Ten bosons on Haldane's sphere at 2l = 18 with Gaussian repulsion

N = 10 bosons share the 19 orbitals of one Landau level on a sphere, a finite shell with l = 9. That is the value 2l = 2 N − 2 of Laughlin's ν = 1/2 state. With n_m the number of pairs of angular momentum 2l − m (m even), and Haldane's pseudopotentials V_m as coefficients,
H = 0.839 n₀ + 0.603 n₂ + 0.446 n₄ + 0.341 n₆ + 0.269 n₈ + 0.221 n₁₀ + 0.189 n₁₂ + 0.168 n₁₄ + 0.155 n₁₆ + 0.15 n₁₈.
These are the rounded values for exp(−r²/18) in the n = 0 Landau level, with r the chord in magnetic lengths ℓ and radius √9. There is no neutralizing background. Bound the ground-state energy E.

Bounds are rounded outwards (lower ones down, upper ones up), and the certificate's constant down. Gaps come from the printed numbers, and the shares of the excess are rounded to sum to 100%.

The 10 numbers n_m ≥ 0 sum to 45. Spread evenly over the pair states they give 20.534, the mean energy of all 1.3×10⁷ states. The occupations 2000100004000010002 of the L_z orbitals give E ≤ 18.577. An unrestricted condensate (0.3 s) gives E ≤ 19.460. The best vector in 246,448 occupation states (24 s) gives E ≤ 17.113. Gaps to the best upper bound are given as shares of the 3.421 gained below that mean.

Minimizing ⟨H⟩ over mean n_m, under conditions that every state obeys, bounds E from below. The rank-k density multipole has the square G_k = 10 + 2 Σ R_k(m) n_m ≥ 0, where the 6j symbol in R_k(m) = 19(−1)^m{9 9 18−m; 9 9 k} makes it a polynomial in x = (18 − m)(19 − m)/180 − 1: R₁ = x, R₂ = (180 x² + x − 60)/119.
With G₁ alone, the minimum 15.695 has n₄ = 10/3 and n₆ = 125/3, where R₁ ≈ 0.167, −0.133 and G₁ = 0. Dually, with rounded multipliers, every V_m ≥ 0.3876 + 0.3500 R₁, and Σ R_k n_m ≥ −5, so E ≥ 45·0.3876 − 5·0.3500 ≥ 15.692.
With G₁ and G₂ alone, the minimum 16.906 has n₂ ≈ 0.107, n₄ ≈ 34.15 and n₁₈ ≈ 10.75, where R₂ ≈ −0.105, −0.461, 1.000 and G₁ = G₂ = 0. Dually, again with rounded multipliers, every V_m ≥ 0.4260 + 0.3644 R₁ + 0.0884 R₂, so E ≥ 45·0.4260 − 5·0.4528 ≥ 16.906.
With G₁, …, G₃ alone, the minimum 17.078 has n₂ ≈ 11.87, n₄ ≈ 9.64, n₈ = 677/39 and n₁₆ ≈ 6.13, where R₃ ≈ −0.440, −0.257, 0.440, −0.806 and G₁ = G₂ = G₃ = 0.
Each row gives the bound, and the multipole that its minimum violates most, both from unrounded n_m.
conditions | E ≥ | gap | worst multipole | time
G_k, k ≤ 1 | 15.695 | 41% | G₂ = −33 | <1 ms
G_k, k ≤ 2 | 16.906 | 6.1% | G₇ = −34 | <1 ms
G_k, k ≤ 3 | 17.078 | 1.0% | G₅ = −2.0 | 1 ms
G_k, k ≤ 4 | 17.078 | 1.0% | G₅ = −2.0 | 1 ms
G_k, k ≤ 5 | 17.078 | 1.0% | all ≥ 0 | 1 ms
Onsager's choice, subtracting the potential's own multipole expansion, gives 17.053 (gap 1.8%).

A rounded certificate for the full linear program subtracts
0.1823 G₁ + 0.0473 G₂ + 0.006 G₃ + 0.0001 G₅
from H, leaving the constant −2.35700 and pair energies ≥ 0.43183. So E ≥ 45·0.43183 − 2.35700 ≥ 17.075. The best trial state's excess of 0.038 over that sits, by unrounded values, in G₂ (41%), G₃ (29%), n₆ (15%), n₁₂ (4%) and n₁₄ (4%), with the other 7% in smaller terms. The unrounded certificate, which isn't printed, proves the stronger 17.078.

In all, 17.078 ≤ E ≤ 17.113, with the lower bound from the unrounded certificate.

The mean n_m at each optimum, and the structure factor from all the unrounded n_m (uncertified):
m | x | spread evenly | linear program | best trial
0 | 0.90 | 8.76 | 0 | 0.03
2 | 0.51 | 7.82 | 11.69 | 12.32
4 | 0.17 | 6.87 | 10.21 | 7.72
6 | −0.13 | 5.92 | 0 | 6.52
8 | −0.39 | 4.97 | 15.79 | 5.90
10 | −0.60 | 4.03 | 1.45 | 4.78
12 | −0.77 | 3.08 | 0 | 3.59
14 | −0.89 | 2.13 | 0 | 2.47
16 | −0.97 | 1.18 | 5.86 | 1.39
18 | −1.00 | 0.24 | 0 | 0.28
G_k/10 for k = 1, …, 12, linear program: 0, 0, 0, 1.15, 0, 2.84, 1.33, 0.55, 2.08, 2.45, 1.96, 0.02.
Best trial: 0.00, 0.03, 0.18, 0.54, 1.09, 1.52, 1.68, 1.69, 1.66, 1.60, 1.54, 1.50.

Adding ⟨H⟩ ≤ 17.113 and extremizing each quantity proves that every ground state has ⟨n₀⟩ ≤ 3.93, ⟨n₂⟩ ≤ 14.51, ⟨G₈⟩ ≤ 39.78 and G₁ ≤ 0.190. As L(L + 1) = 90 G₁, its angular momentum is L ≤ 3, out of a possible 90.